Heat-bath dynamics of the 5-state Potts chain

Each site of an infinite chain has one of the colours a, b, c, d, e. A configuration's weight has a factor 1/4 for each pair of equal neighbours. At rate 1 each site is redrawn given all the others. Bound the generator's gap Δ in equilibrium.

All bounds are rounded outwards (lower ones down, upper ones up). The percentage width comes from the printed bounds, as does the percentage after “at least”, which is rounded down.

Minus the generator is H = Σhᵢ, with projectors hᵢ = 1 − (conditional average over site i). In each context, with a dot for that site, the odds of a:b:c:d:e are
1:16:16:16:16 in a·a
1:1:4:4:4 in a·b b·a
1:4:1:4:4 in a·c c·a
1:4:4:1:4 in a·d d·a
1:4:4:4:1 in a·e e·a
16:1:16:16:16 in b·b
4:1:1:4:4 in b·c c·b
4:1:4:1:4 in b·d d·b
4:1:4:4:1 in b·e e·b
16:16:1:16:16 in c·c
4:4:1:1:4 in c·d d·c
4:4:1:4:1 in c·e e·c
16:16:16:1:16 in d·d
4:4:4:1:1 in d·e e·d
16:16:16:16:1 in e·e

Path coupling gives Δ ≥ κ if a one-site difference between two copies always heals faster, by κ, than it spreads. The difference heals at rate 1, and spreads at the total variation by which it shifts a neighbour's law. When the site beyond is a, b, c, d, e, that is:
difference | either side | worst total
a/b | 159/910, 159/910, 3/14, 3/14, 3/14 | 3/7
a/c | 159/910, 3/14, 159/910, 3/14, 3/14 | 3/7
a/d | 159/910, 3/14, 3/14, 159/910, 3/14 | 3/7
a/e | 159/910, 3/14, 3/14, 3/14, 159/910 | 3/7
b/c | 3/14, 159/910, 159/910, 3/14, 3/14 | 3/7
b/d | 3/14, 159/910, 3/14, 159/910, 3/14 | 3/7
b/e | 3/14, 159/910, 3/14, 3/14, 159/910 | 3/7
c/d | 3/14, 3/14, 159/910, 159/910, 3/14 | 3/7
c/e | 3/14, 3/14, 159/910, 3/14, 159/910 | 3/7
d/e | 3/14, 3/14, 3/14, 159/910, 159/910 | 3/7
So κ = 1 − 3/7 = 4/7.

H² is H plus anticommutators, and only nearby ones can be negative. They obey {hᵢ,hⱼ} ≥ −c(hᵢ + hⱼ), with c the largest canonical correlation below 1 between the two sites, given the rest. The leading cases, one for each nonzero value:
context | joint weights | c²
a··a | [[1,16,16,16,16], [16,16,64,64,64], [16,64,16,64,64], [16,64,64,16,64], [16,64,64,64,16]] | (828100x − 2601)(196x − 9)³ = 0, x = 9/196
So c ≤ 3/14: H² ≥ (1 − 2c)H gives Δ ≥ 4/7.

The transfer matrix on a, b, c, d, e is [[1,4,4,4,4], [4,1,4,4,4], [4,4,1,4,4], [4,4,4,1,4], [4,4,4,4,1]]/4. From (4x + 3)⁴(4x − 17) = 0 its top eigenvalue is 17/4, with eigenvector (1, 1, 1, 1, 1). So P(a) = 1/5, P(b) = 1/5, P(c) = 1/5, P(d) = 1/5, P(e) = 1/5.

Upper bounds. A test function Σₓe^(ikx)uₓ gives Δ ≤ f/S, its Dirichlet form over its variance, per site. Below, [w] is 1 where the string w occurs and 0 elsewhere. S is the Fourier sum of the covariances at all distances. The best few distinct bounds from each length of string, with k the best multiple of π/2 or π/3 for each u:
u | mean | covariance at distance 0, 1, … | k | S | f | Δ ≤
[a] | 1/5 | 4/25, −12/425, 36/7225 | π | 8/35 | 0.1495 | 0.655
[aa] | 1/85 | 84/7225, 4/7225, −12/122825 | π/3 | 0.01225 | 0.02261 | 1.85
[ab] | 4/85 | 324/7225, −16/7225, 48/122825 | π | 508/10115 | 0.0697 | 1.39
Optimizing u on 2, 3, 4 sites (20, 100, 500 parameters, 1 s) gives Δ ≤ 2458/3757, 0.652, 0.652 at k = π.

Lower bounds. Let εₘ be the least nonzero level of m consecutive terms with the worst fixed boundary. Terms more than 1 apart commute, so their products are ≥ 0, and ‖h‖ ≤ 1. Squaring the block and adding its translates, as Knabe did, then gives Δ ≥ (mεₘ − 1)/(m − 1). Gosset and Mozgunov's weights j(m + 1 − j) on the terms give (25/18)(ε₃ − 3/10) at m = 3. A semidefinite program also finds a γ for which H² − γH splits into positive m-term pieces and positive distant products, so Δ ≥ γ.
m | largest matrix | εₘ ≥ | that boundary | Knabe | Gosset–Mozgunov | unknowns in the program | γ | seconds
2 | 25 | 11/14 | a…a | 4/7 | 4/7 | 250 | 0.604 | 0.1
3 | 125 | 0.7301 | a…a | 0.595 | 0.597 | – | not run | 0.1

So 0.604 ≤ Δ ≤ 0.652, a width of 7.4% of the upper bound. The level ε₃ exceeds Δ by at least 11%.